CH₃⁸⁺ as two crossed pairs: a two-sided bound from Temple's inequality, with the next level bounded by Sturmians

An electron moves around these fixed nuclei, with positions (x, y, z) in bohr:
  1: charge 6 at (0.001, 0, 0.002)
  2: charge 1 at (−0.069, 0.07, −0.166)
  3: charge 1 at (−0.069, −0.07, −0.166)
  4: charge 1 at (−0.139, 0, 0.002)
E is the ground-state energy. In atomic units, without the constant repulsion between the nuclei, H = −∇²/2 + V, where V is the sum over the nuclei of −(charge)/(distance from the nucleus). Write Δ for ∇².
A variational calculation with many Gaussians gives E ≈ −32.003 (computed). It guides the search, but the proof does not rely on it. The task is to bound E from both sides, without a basis set. Proved bounds are rounded outwards at each step, and the window comes from the printed bounds.

Let E₁ be the next level among states that are even in y, as the lowest one is. On these states (H − E)(H − E₁) ≥ 0, as no level lies between. For a trial state with mean ⟨H⟩ < E₁ and variance σ² = ⟨H²⟩ − ⟨H⟩², that gives
  ⟨H⟩ − σ²/(E₁ − ⟨H⟩) ≤ E ≤ ⟨H⟩ (Temple's inequality).
E₁ may be replaced by a proved lower bound that is still above ⟨H⟩, but not by a variational estimate, which is too high. So first bound E₁ from below.

Let T = (k² − ∇²)/2. By the Birman–Schwinger principle, H has as many levels below −k²/2 as −kT⁻¹V has eigenvalues above k. For one nucleus of charge Z, that operator's eigenvalues are Z/n, and its eigenfunctions are the Sturmians of shell n, which are hydrogen-like orbitals that all have the exponent k. Keep the shells n ≤ N on each nucleus, and raise its other eigenvalues to Z/(N + 1). In the inner product ⟨f|T|g⟩, that gives
  −kT⁻¹V ≤ C + F,
where the number C is the sum of Z/(N + 1) over the nuclei, and F is the sum of Z(1/n − 1/(N + 1)) times the projection on each shell that is kept. F has finite rank, so its eigenvalues are those of a small matrix of the Sturmians' overlaps. These are polynomials times exponentials, such as (1 + kR) exp(−kR) for two 1s Sturmians a distance R apart. If C plus F's second largest eigenvalue on these states is at most k, then E₁ ≥ −k²/2. Each step tries one more shell on each group of nuclei, up to N = 3, and keeps the best if it gains enough. Here are the smallest such k, rounded up, as shells are added, where N is listed for the groups of nuclei {1}, {2, 3} and {4}:
  N | size of the matrix | C | k | F's two largest eigenvalues | −k²/2, rounded down
  1, 1, 1 | 3 | 4.500 | 4.8 | 4.029, 0.292 | −12
One more step, not shown, raises the bound by less than 5% of its distance from the computed E, so it is not kept. At k = 4.8, the condition was verified in interval arithmetic, which proves E₁ ≥ −12.

Terms that are alike share a coefficient, and are written as sums:
  Σ is over all the nuclei
  Σ_A is over nucleus 1
  Σ_B is over nuclei 2 and 3
  Σ_C is over nucleus 4
  Σ_K is over the pair (1, 4), 0.14 apart
  Σ_L is over the pair (2, 3), 0.14 apart
  Σ_M is over the pairs (1, 2) and (1, 3), 0.19 apart
  Σ_N is over the pairs (2, 4) and (3, 4), 0.19 apart
Inside a sum, a is the electron's distance from the first nucleus and b from the second. So |∇a| = 1 and Δa = 2/a, and c = ∇a·∇b is the cosine of the angle between the directions to the two nuclei. Also r² = x² + y² + z².

Now take ψ = P, with P a combination of Slater-like functions, so that Hψ = VP − ΔP/2. The variance is the mean square of Hψ/ψ − ⟨H⟩, the deviation of the local energy. The tables of regions show where that is large, but do not steer the search. Each round scans a fixed list of functions, with exponents and constants sized from the variational calculation, skipping any that are nearly combinations of those in use. Of the candidates that do not raise ⟨H⟩ too far, it keeps the one that gives the least σ². The others shown are sampled afterwards, favouring a low σ² or ⟨H⟩ but leaving out near-ties with the one kept. These rounds are only computed, and the last state is then treated rigorously.

Using the computed E, draw an exponent at random near 0.9√(−2E), and round it. Start with equal orbitals on all the nuclei, P = Σ(exp(−7.6a)).
Then ⟨H⟩ ≈ −28.6 and σ² ≈ 500. Temple's correction is about 500/17 ≈ 29.

Round 1. The variance comes from these regions:
  region | probability | share of σ² | mean deviation there
  within 0.05 of nucleus 1 | 1% | 14% | −60
  within 0.05 of nucleus 2 or 3 | 3% | 43% | 70
  within 0.05 of nucleus 4 | 1% | 18% | 60
  in between | 84% | 25% | −2
  over 0.3 from every nucleus | 11% | under 0.5% | −2.4
Some of the candidates have these Laplacians:
  f = Σ_A(exp(−7.6a)), Δf = Σ_A((57.76 − 15.2/a) exp(−7.6a)).
  f = Σ_A(exp(−7.6a)/(0.5 + a)), Δf = Σ_A((−15.2/(a(0.5 + a)) + 57.76/(0.5 + a) − 2/(a(0.5 + a)²) + 15.2/(0.5 + a)² + 2/(0.5 + a)³) exp(−7.6a)).
  f = Σ_B(a² exp(−20a)), Δf = Σ_B((6 − 120a + 400a²) exp(−20a)).
  f = Σ_M(exp(−6.08a − 1.52b)), Δf = Σ_M((−12.16/a − 3.04/b + 2.3104(17 + 8c)) exp(−6.08a − 1.52b)).
  f = Σ_K(exp(−1.52a − 6.08b)), Δf = Σ_K((−3.04/a − 12.16/b + 2.3104(17 + 8c)) exp(−1.52a − 6.08b)).
With the coefficients that minimize σ² for each of the 90 candidates, the results include:
  function | its coefficient | ⟨H⟩ | σ²
  Σ_A(exp(−7.6a)) | 7.3 | −31.93 | 39.6
  Σ_A(exp(−7.6a)/(0.5 + a)) | 1.6 | −31.44 | 170
  Σ_B(a² exp(−20a)) | 130 | −27.76 | 359
  Σ_M(exp(−6.08a − 1.52b)) | 16 | −31.91 | 9.50
  Σ_K(exp(−1.52a − 6.08b)) | no gain (meaning under about 1%)
Keep Σ_M(exp(−6.08a − 1.52b)). Rounded, P = Σ(exp(−7.6a)) + 20 Σ_M(exp(−6.08a − 1.52b)).
Then ⟨H⟩ ≈ −31.91 and σ² ≈ 9.7. Temple's correction is about 9.7/20 ≈ 0.49.

Round 2. The variance comes from these regions:
  region | probability | share of σ² | mean deviation there
  within 0.05 of nucleus 1 | 3% | 5% | 0.4
  within 0.05 of nucleus 2 or 3 | 1% | 12% | 7
  within 0.05 of nucleus 4 | 1% | 26% | −14
  in between | 84% | 56% | −0.1
  over 0.3 from every nucleus | 11% | 1% | 0.6
Some of the candidates have these Laplacians:
  f = Σ_B(exp(−7.6a)), Δf = Σ_B((57.76 − 15.2/a) exp(−7.6a)).
  f = Σ_M(exp(−7.6b)/(0.5 + a)), Δf = Σ_M((−15.2/(b(0.5 + a)) + 57.76/(0.5 + a) − 2/(a(0.5 + a)²) + 15.2c/(0.5 + a)² + 2/(0.5 + a)³) exp(−7.6b)).
  f = Σ_K((b² − a²) exp(−10b)), Δf = Σ_K((20a²/b − 60b − 100a² + 40ac + 100b²) exp(−10b)).
  f = Σ_A(exp(−7.6a)/(0.2 + a)), Δf = Σ_A((−15.2/(a(0.2 + a)) + 57.76/(0.2 + a) − 2/(a(0.2 + a)²) + 15.2/(0.2 + a)² + 2/(0.2 + a)³) exp(−7.6a)).
With the coefficients that minimize σ² for each of the 89 candidates, the results include:
  function | its coefficient | ⟨H⟩ | σ²
  Σ_B(exp(−7.6a)) | −0.80 | −31.974 | 3.68
  Σ_L(exp(−7.6b)/(0.5 + a) + exp(−7.6a)/(0.5 + b)) | −0.44 | −31.962 | 3.95
  Σ_M(exp(−7.6b)/(0.5 + a)) | −0.58 | −31.969 | 2.87
  Σ_K((b² − a²) exp(−10b)) | −34 | −31.931 | 7.93
  Σ_A(exp(−7.6a)/(0.2 + a)) | 0.068 | −31.911 | 9.37
Keep Σ_M(exp(−7.6b)/(0.5 + a)). Rounded, P = Σ(exp(−7.6a)) + 7 Σ_M(exp(−6.08a − 1.52b)) − 0.6 Σ_M(exp(−7.6b)/(0.5 + a)).
Then ⟨H⟩ ≈ −31.97 and σ² ≈ 2.9. Temple's correction is about 2.9/20 ≈ 0.15.

Round 3. The variance comes from these regions:
  region | probability | share of σ² | mean deviation there
  within 0.05 of nucleus 1 | 3% | 10% | −0.4
  within 0.05 of nucleus 2 or 3 | 1% | 2% | −1.6
  within 0.05 of nucleus 4 | 1% | 12% | 1
  in between | 84% | 71% | −0.1
  over 0.3 from every nucleus | 11% | 5% | 1.1
Some of the candidates have these Laplacians:
  f = Σ_M(a exp(−7.6b)), Δf = Σ_M((2/a − 15.2a/b + 57.76a − 15.2c) exp(−7.6b)).
  f = z exp(−7.6√(0.03 + r²))/(0.03 + r²), Δf = (−38z/((0.03 + r²)√(0.03 + r²)) − 10z/(0.03 + r²)² + 57.76r²z/(0.03 + r²)² + 38r²z/((0.03 + r²)²√(0.03 + r²)) + 8r²z/(0.03 + r²)³) exp(−7.6√(0.03 + r²)).
  f = Σ_B(exp(−20a)), Δf = Σ_B((400 − 40/a) exp(−20a)).
With the coefficients that minimize σ² for each of the 88 candidates, the results include:
  function | its coefficient | ⟨H⟩ | σ²
  Σ_M(a exp(−7.6b)) | no gain
  z exp(−7.6√(0.03 + r²))/(0.03 + r²) | 0.40 | −31.985 | 1.47
  Σ_B(exp(−20a)) | 0.041 | −31.972 | 2.83
  Σ_K((b² − a²) exp(−10b)) | 7.7 | −31.969 | 2.37
Keep z exp(−7.6√(0.03 + r²))/(0.03 + r²). Rounded, P = Σ(exp(−7.6a)) + 8 Σ_M(exp(−6.08a − 1.52b)) − 0.55 Σ_M(exp(−7.6b)/(0.5 + a)) + 0.4z exp(−7.6√(0.03 + r²))/(0.03 + r²).
Then ⟨H⟩ ≈ −31.985 and σ² ≈ 1.5. Temple's correction is about 1.5/20 ≈ 0.075.

Round 4. The variance comes from these regions:
  region | probability | share of σ² | mean deviation there
  within 0.05 of nucleus 1 | 3% | 15% | −0.2
  within 0.05 of nucleus 2 or 3 | 1% | 1% | −0.3
  within 0.05 of nucleus 4 | 1% | 12% | −2.0
  in between | 84% | 62% | −0.1
  over 0.3 from every nucleus | 11% | 10% | 1.1
Some of the candidates have these Laplacians:
  f = Σ_K(ab exp(−10a − 10b)), Δf = Σ_K((2a/b + 2b/a − 20a(2 + c) − 20b(2 + c) + 2c + 200ab(1 + c)) exp(−10a − 10b)).
  f = Σ_N(exp(−3.8a − 7.6b)), Δf = Σ_N((−7.6/a − 15.2/b + 14.44(5 + 4c)) exp(−3.8a − 7.6b)).
  f = Σ_N(b exp(−7.6a)), Δf = Σ_N((2/b − 15.2b/a + 57.76b − 15.2c) exp(−7.6a)).
  f = Σ_K((a + b)² exp(−3.8a − 3.8b)), Δf = Σ_K((4(a + b)/a − 7.6(a + b)²/a + 4(a + b)/b − 7.6(a + b)²/b + 4(1 + c) − 30.4(1 + c)(a + b) + 28.88(1 + c)(a + b)²) exp(−3.8a − 3.8b)).
  f = Σ_C(a² exp(−7.6a)), Δf = Σ_C((6 − 45.6a + 57.76a²) exp(−7.6a)).
  f = Σ_N(exp(−7.6a)/(0.2 + b)), Δf = Σ_N((−15.2/(a(0.2 + b)) + 57.76/(0.2 + b) − 2/(b(0.2 + b)²) + 15.2c/(0.2 + b)² + 2/(0.2 + b)³) exp(−7.6a)).
With the coefficients that minimize σ² for each of the 87 candidates, the results include:
  function | its coefficient | ⟨H⟩ | σ²
  Σ_K(ab exp(−10a − 10b)) | 15 | −31.986 | 1.42
  Σ_N(exp(−3.8a − 7.6b)) | 0.46 | −31.991 | 1.22
  Σ_N(b exp(−7.6a)) | −0.79 | −31.995 | 1.13
  Σ_K((a + b)² exp(−3.8a − 3.8b)) | −1.4 | −31.995 | 1.15
  Σ_K((b² − a²) exp(−10b)) | 4.7 | −31.982 | 1.35
  Σ_C(a² exp(−7.6a)) | −5.8 | −31.994 | 1.10
  Σ_N(exp(−7.6a)/(0.2 + b)) | 0.18 | −31.990 | 1.23
Keep Σ_C(a² exp(−7.6a)). Rounded, P = Σ(exp(−7.6a)) + 8 Σ_M(exp(−6.08a − 1.52b)) − 0.54 Σ_M(exp(−7.6b)/(0.5 + a)) + 0.4z exp(−7.6√(0.03 + r²))/(0.03 + r²) − 6 Σ_C(a² exp(−7.6a)).
Then ⟨H⟩ ≈ −31.995 and σ² ≈ 1.1. Temple's correction is about 1.1/20 ≈ 0.055.

Round 5. The variance comes from these regions:
  region | probability | share of σ² | mean deviation there
  within 0.05 of nucleus 1 | 3% | 21% | 0.4
  within 0.05 of nucleus 2 or 3 | 1% | 3% | 0.4
  within 0.05 of nucleus 4 | 1% | 14% | −0.4
  in between | 84% | 56% | within ±0.05
  over 0.3 from every nucleus | 11% | 6% | −0.1
Some of the candidates have these Laplacians:
  f = Σ_K((b − a) exp(−7.6b)), Δf = Σ_K((−2/a + 2/b − 15.2(b − a)/b + 15.2(c − 1) + 57.76(b − a)) exp(−7.6b)).
  f = Σ_M((b² − a²) exp(−10b)), Δf = Σ_M((20a²/b − 60b − 100a² + 40ac + 100b²) exp(−10b)).
  f = x exp(−7.6√(0.1 + r²))/(0.1 + r²), Δf = (−38x/((0.1 + r²)√(0.1 + r²)) − 10x/(0.1 + r²)² + 57.76r²x/(0.1 + r²)² + 38r²x/((0.1 + r²)²√(0.1 + r²)) + 8r²x/(0.1 + r²)³) exp(−7.6√(0.1 + r²)).
  f = Σ_L((a² − b²) exp(−10a) + (b² − a²) exp(−10b)), Δf = Σ_L((−60a + 20b²/a + 100a² − 100b² + 40bc) exp(−10a) + (20a²/b − 60b − 100a² + 40ac + 100b²) exp(−10b)).
  f = x² exp(−10√(0.1 + r²)), Δf = (2 + 100r²x²/(0.1 + r²) + 10r²x²/((0.1 + r²)√(0.1 + r²)) − 70x²/√(0.1 + r²)) exp(−10√(0.1 + r²)).
With the coefficients that minimize σ² for each of the 86 candidates, the results include:
  function | its coefficient | ⟨H⟩ | σ²
  Σ_L(exp(−7.6b)/(0.2 + a) + exp(−7.6a)/(0.2 + b)) | no gain
  Σ_K((b² − a²) exp(−10b)) | 5.9 | −31.992 | 0.900
  Σ_K((b − a) exp(−7.6b)) | 1.6 | −31.994 | 0.675
  Σ_M((b² − a²) exp(−10b)) | 0.84 | −31.995 | 1.08
  x exp(−7.6√(0.1 + r²))/(0.1 + r²) | −0.91 | −31.999 | 0.956
  Σ_L((a² − b²) exp(−10a) + (b² − a²) exp(−10b)) | 1.6 | −31.995 | 1.07
  x² exp(−10√(0.1 + r²)) | no gain
Keep Σ_K((b − a) exp(−7.6b)). Rounded, P = Σ(exp(−7.6a)) + 5 Σ_M(exp(−6.08a − 1.52b)) − 0.58 Σ_M(exp(−7.6b)/(0.5 + a)) + 0.2z exp(−7.6√(0.03 + r²))/(0.03 + r²) − 5 Σ_C(a² exp(−7.6a)) + 1.6 Σ_K((b − a) exp(−7.6b)).
Then ⟨H⟩ ≈ −31.994 and σ² ≈ 0.68. Temple's correction is about 0.68/20 ≈ 0.034.

Round 6. The variance comes from these regions:
  region | probability | share of σ² | mean deviation there
  within 0.05 of nucleus 1 | 3% | 24% | −0.1
  within 0.05 of nucleus 2 or 3 | 1% | 6% | −0.3
  within 0.05 of nucleus 4 | 1% | 1% | −0.3
  in between | 85% | 53% | within ±0.05
  over 0.3 from every nucleus | 10% | 16% | −0.1
Some of the candidates have these Laplacians:
  f = Σ_N(exp(−5a − 5b)), Δf = Σ_N((−10/a − 10/b + 50 + 50c) exp(−5a − 5b)).
  f = Σ_L((a + b) exp(−3.8a − 3.8b)), Δf = Σ_L((2/a − 7.6(a + b)/a + 2/b − 7.6(a + b)/b − 15.2(1 + c) + 28.88(1 + c)(a + b)) exp(−3.8a − 3.8b)).
With the coefficients that minimize σ² for each of the 85 candidates, the results include:
  function | its coefficient | ⟨H⟩ | σ²
  Σ_N(exp(−5a − 5b)) | 0.26 | −31.997 | 0.513
  Σ_M((b² − a²) exp(−10b)) | 1.2 | −31.996 | 0.564
  Σ_A(exp(−7.6a)/(0.2 + a)) | 0.0062 | −31.995 | 0.667
  Σ_L((a + b) exp(−3.8a − 3.8b)) | −0.57 | −31.998 | 0.557
  Σ_N(b exp(−7.6a)) | −0.56 | −32.001 | 0.384
Keep Σ_N(b exp(−7.6a)). Rounded, P = Σ(exp(−7.6a)) + 4.4 Σ_M(exp(−6.08a − 1.52b)) − 0.52 Σ_M(exp(−7.6b)/(0.5 + a)) + 0.18z exp(−7.6√(0.03 + r²))/(0.03 + r²) − 2 Σ_C(a² exp(−7.6a)) + 1.9 Σ_K((b − a) exp(−7.6b)) − 0.6 Σ_N(b exp(−7.6a)).
Then ⟨H⟩ ≈ −32.001 and σ² ≈ 0.39. Temple's correction is about 0.39/20 ≈ 0.020.
One more round still finds a gain, but only six rounds were planned, so stop here.

For the last state kept, integration with interval arithmetic on boxes, with separate bounds at the nuclei and far away, gives −32.0022 ≤ ⟨H⟩ ≤ −31.9989 and σ² ≤ 0.397. Temple's correction is at most 0.397/19.9 ≤ 0.0200, which proves −32.0222 ≤ E ≤ −31.9989, a window of 0.023.